Lowest level of a polyomino of 18 squares with attractive walls

· · · · A · ·
· · B C D E ·
F G H I J K ·
L M N O P Q R

In the union of these 18 unit squares, a particle has the energy ∫|∇ψ|² + ∮αψ², so that ∂ψ/∂n + αψ = 0 on the boundary. Here α = −0.5 on every wall. Bound the lowest eigenvalue λ, in the continuum. How does λ respond to a change of one wall?

Bounds are rounded outwards (lower ones down, upper ones up). Gaps come from the printed bounds.

A constant ψ gives λ ≤ (−0.5×22)/18 = −11/18. Along a straight run of squares, the energy per unit probability is at least the lowest level of an interval with the same length and end coefficients.

direction | runs | length | α at the ends | level ≥
along x | A | 1 | −0.5, −0.5 | −1.090
along x | BCDE | 4 | −0.5, −0.5 | −0.360
along x | FGHIJK | 6 | −0.5, −0.5 | −0.293
along x | LMNOPQR | 7 | −0.5, −0.5 | −0.277
along y | ADJP | 4 | −0.5, −0.5 | −0.360
along y | BHN, CIO, EKQ | 3 | −0.5, −0.5 | −0.436
along y | FL, GM | 2 | −0.5, −0.5 | −0.596
along y | R | 1 | −0.5, −0.5 | −1.090

No square's two runs are cheaper than A's, so slicing gives λ ≥ −1.45.

From above, try a piecewise bilinear ψ with these corner values:

 ·  ·  ·  ·  7  7  ·  ·
 ·  ·  2  2  3  4  6  ·
 1  1  1  1  2  3  5  ·
 1  1  1  1  2  3  8 20
 1  1  1  1  2  5 11 19

Summed over A to R, ∫|∇ψ|² = (76 + 6 + 12 + 12 + 30 + 0 + 0 + 0 + 6 + 6 + 96 + 0 + 0 + 0 + 6 + 34 + 220 + 622)/6 = 563/3 and ∫ψ² = (1030 + 84 + 150 + 330 + 744 + 36 + 36 + 36 + 84 + 228 + 858 + 36 + 36 + 36 + 84 + 340 + 1750 + 7876)/36 = 6887/18. The integral of ψ² is 3377/3 where α = −0.5. So λ ≤ −6753/6887 ≤ −0.9805.

Hersch's method gives each shared edge its own number p, and adds p∫ψ² over that edge to the energy on one side and −p∫ψ² on the other, which changes nothing in total. Each square then separates into intervals with these Robin coefficients at their ends (α at walls), and λ is at least the lowest square's level. The table gives each interval's two coefficients and its ground state, with rounded constants and coordinates measured within the square, and adds up the exact levels, each rounded down.

square | x ends: ground state | y ends: ground state | level ≥
A | (−0.5, −0.5): cosh(1.04x − 0.52) | (0.98, −0.5): sinh(0.0929y + 0.095) | −1.090 − 0.009 = −1.099
B | (−0.5, −0.32): cosh(0.943(1−x) − 0.35) | (0.58, −0.5): sinh(0.452y + 1.0) | −0.890 − 0.205 = −1.095
C | (0.32, −0.72): cosh(0.850x + 0.40) | (0.3, −0.5): cosh(0.612y + 0.54) | −0.723 − 0.375 = −1.098
D | (0.72, −0.22): cos(0.540x − 0.93) | (0.02, −0.98): cosh(1.18y + 0.017) | 0.291 − 1.388 = −1.097
E | (0.22, −0.5): cosh(0.655x + 0.35) | (−0.08, −0.5): cosh(0.814y − 0.099) | −0.429 − 0.663 = −1.092
F | (−0.5, 0.12): cosh(0.708(1−x) + 0.17) | (0, −0.5): cosh(0.772y) | −0.502 − 0.596 = −1.098
G | (−0.12, −0.34): cosh(0.702x − 0.17) | (−0.01, −0.5): cosh(0.777y − 0.013) | −0.493 − 0.604 = −1.097
H | (0.34, −0.46): cosh(0.536x + 0.75) | (−0.11, −0.58): cosh(0.895y − 0.12) | −0.288 − 0.802 = −1.090
I | (0.46, −0.64): cosh(0.710x + 0.77) | (−0.26, −0.3): cosh(0.767y − 0.35) | −0.504 − 0.588 = −1.092
J | (0.64, −0.74): cosh(0.770x + 1.2) | (−0.42, −0.02): cosh(0.709(1−y) − 0.028) | −0.593 − 0.504 = −1.097
K | (0.74, −0.5): sinh(0.347x + 0.51) | (−0.78, 0.08): cosh(0.988(1−y) + 0.081) | −0.121 − 0.977 = −1.098
L | (−0.5, 0.12): cosh(0.708(1−x) + 0.17) | (−0.5, 0): cosh(0.772(1−y)) | −0.502 − 0.596 = −1.098
M | (−0.12, −0.35): cosh(0.710x − 0.17) | (−0.5, 0.01): cosh(0.766(1−y) + 0.013) | −0.505 − 0.588 = −1.093
N | (0.35, −0.65): cosh(0.764x + 0.49) | (−0.5, 0.11): cosh(0.713(1−y) + 0.16) | −0.584 − 0.510 = −1.094
O | (0.65, −0.79): cosh(0.827x + 1.1) | (−0.5, 0.26): cosh(0.633(1−y) + 0.44) | −0.685 − 0.402 = −1.087
P | (0.79, −0.87): cosh(0.887x + 1.4) | (−0.5, 0.42): cosh(0.546(1−y) + 1.0) | −0.788 − 0.298 = −1.086
Q | (0.87, −0.98): cosh(0.998x + 1.3) | (−0.5, 0.78): sinh(0.317(1−y) + 0.43) | −0.997 − 0.101 = −1.098
R | (0.98, −0.5): sinh(0.0929x + 0.095) | (−0.5, −0.5): cosh(1.04y − 0.52) | −0.009 − 1.090 = −1.099

Hence λ ≥ −1.099, set by A and R. Subdividing tightens this. Each row below uses the optimal p on its grid for the lower bound, and Rayleigh–Ritz with piecewise biquadratic functions for the upper one. Graded parts grow as 1:3:5:… from both ends.

parts per side | numbers p | functions | lower | upper | gap/(−upper) | time
1 | 25 | 95 | −1.098 | −1.069 | 2.7% | 6 ms
2 equal | 122 | 333 | −1.085 | −1.073 | 1.1% | 10 ms
4 graded | 532 | 1241 | −1.0783 | −1.0750 | 0.31% | 30 ms
8 graded | 2216 | 4785 | −1.07620 | −1.07534 | 0.080% | 0.1 s
16 graded | 9040 | 18785 | −1.07562 | −1.07539 | 0.021% | 0.6 s

With a single wall changed, the same two methods give these enclosures of λ, for seven of the twelve walls.

wall | α | lower | upper
bottom of LMNOPQR | −0.5 → 0 | −0.9366 | −0.9359
right of A | −0.5 → 0 | −1.064 | −1.062
left of FL | −0.5 → 0 | −1.076 | −1.074
top of BC | −0.5 → 0 | −1.072 | −1.070
top of E | −0.5 → 0 | −1.063 | −1.062
top of FG | −0.5 → 0 | −1.076 | −1.074
top of R | −0.5 → 0 | −0.9512 | −0.9506